Be³⁺ in an octant of a ball: local-energy bounds

In atomic units, H = −½∇² − 4/r acts in the 3D continuum region r < 3, 0 < θ < π/2, 0 < φ < π/2, with ψ = 0 at r = 3 and ψ = 0 on the flat part of the boundary. Bound E, the lowest level with the angular factor sin²θ cos θ sin 2φ, from both sides. Levels are counted within that sector.

Bounds, including intermediate ones, are rounded outwards (lower ones down, upper ones up). Gaps and shortfalls come from the printed numbers.

Removing the wall at r = 3 lowers every level, to the Coulomb level n = 3 + 1 = 4, so E ≥ −4²/(2·4²) = −0.5000. A share 0.43 of the kinetic energy holds −4/r above its level n = 4, −0.5/0.43. The other 0.57 sees the empty cavity, whose lowest level exceeds 2.712, so E ≥ 0.57·2.712 − 0.5/0.43 ≥ 0.3830. The tangent 4/r ≤ (115/32)/r² + 128/115 turns the empty cavity's Bessel order 7/2 into 9/4. That function's first positive zero exceeds 5.451, so E ≥ 5.451²/18 − 128/115 ≥ 0.5377.

The angular factor is an eigenfunction of the angular Laplacian with eigenvalue −12. Put r = 3x and write the radial function as r³ f(x). On 0 < x < 1,
  Hf = [−x f″ − 8f′ − 24f]/(18x).
The boundary condition is f(1) = 0. If f > 0 inside, E lies between the extremes of the local energy e = Hf/f (Barta). For e to stay finite, f needs f′(0) = −3f(0) (the cusp) and f″(1) = −8f′(1).

For f = a₀ + a₁x + a₂x² + a₃x³ that means 3a₀ + a₁ = 0, a₀ + a₁ + a₂ + a₃ = 0 and 4a₁ + 9a₂ + 15a₃ = 0, so f = 1 − 3x + 3x² − x³ = (1 − x)(1 − 2x + x²). It has a multiple zero at an end, and gives no two-sided bound.

Degree 4 allows:
  f = (1 − x)(35 − 70x + 49x² − 12x³) = 35 − 105x + 119x² − 61x³ + 12x⁴,
  f′ = −105 + 238x − 183x² + 48x³,
  f″ = 238 − 366x + 144x²,
  18x·Hf = 378x − 1026x² + 936x³ − 288x⁴,
  e = (21 − 36x + 16x²)/(35 − 70x + 49x² − 12x³).
Expand both polynomials in x^j(1 − x)^(3 − j):
j | numerator | denominator | ratio
0 | 21 | 35 | 0.600
1 | 27 | 35 | 0.771
2 | 7 | 14 | 0.500
3 | 1 | 2 | 0.500
The denominators are positive, so f has no other zero and e is a weighted mean of the ratios. Rows 2 and 1, rounded outwards, prove 0.500 ≤ E ≤ 0.772. Subdivision sharpens that to 0.500 ≤ E ≤ 0.653, with e least at x = 1.

Degree 7 does better:
  f = (1 − x)(486 − 972x + 671x² − 100x³ − 103x⁴ + 56x⁵ − 9x⁶) = 486 − 1458x + 1643x² − 771x³ − 3x⁴ + 159x⁵ − 65x⁶ + 9x⁷,
  f′ = −1458 + 3286x − 2313x² − 12x³ + 795x⁴ − 390x⁵ + 63x⁶,
  f″ = 3286 − 4626x − 36x² + 3180x³ − 1950x⁴ + 378x⁵,
  18x·Hf = 5418x − 16302x² + 18636x³ − 9468x⁴ + 1254x⁵ + 678x⁶ − 216x⁷,
  e = (903 − 1814x + 1292x² − 286x³ − 77x⁴ + 36x⁵)/(1458 − 2916x + 2013x² − 300x³ − 309x⁴ + 168x⁵ − 27x⁶).
Expand both polynomials in x^j(1 − x)^(6 − j):
j | numerator | denominator | ratio
0 | 903 | 1458 | 0.61934
1 | 3604 | 5832 | 0.61797
2 | 5767 | 9303 | 0.61991
3 | 4802 | 7752 | 0.61945
4 | 2222 | 3579 | 0.62084
5 | 540 | 870 | 0.62069
6 | 54 | 87 | 0.62069
Rows 1 and 4, rounded outwards, prove 0.61796 ≤ E ≤ 0.62085. Subdivision sharpens that to 0.61888 ≤ E ≤ 0.62070, with e least near x = 0.19.

The next level in the sector is Δ ≈ 2.86 higher. Polynomials fitted to flatten e about a numerical solution's energy, checked exactly, give:
degree | lower | upper | gap/Δ | seconds
5 | 0.588 | 0.647 | 0.021 | 0.006
7 | 0.61988 | 0.62007 | 6.6e-5 | 0.008
9 | 0.6199688 | 0.6199704 | 5.6e-7 | 0.01

At E ≈ 0.61997 the eigenfunction's series begins 1 − 3x + 3.38x² − 1.59x³ + 0.00897x⁴ + 0.292x⁵, and f/486 begins 1 − 3x + 3.38x² − 1.59x³ − 0.00617x⁴ + 0.327x⁵. The printed f of degree 7 has ⟨r⟩ ≈ 1.936, against 1.936 for the eigenfunction (both uncertified). Its bounds are 6.4e-4 Δ apart, while its mean energy is only 2.1e-8 Δ above E (from unrounded values). The comparison bounds fall short of the best upper bound by 0.39 Δ (free atom), 0.083 Δ (shared kinetic energy) and 0.029 Δ (inverse-square tangent).

The sector's lowest level of H + g/r is concave in g, with slope ⟨1/r⟩. Local-energy bounds put it above 0.67440 at g = 0.1, above 0.56540 at g = −0.1 and below 0.61997 at g = 0. The two chords give 0.5443 ≤ ⟨1/r⟩ ≤ 0.5457.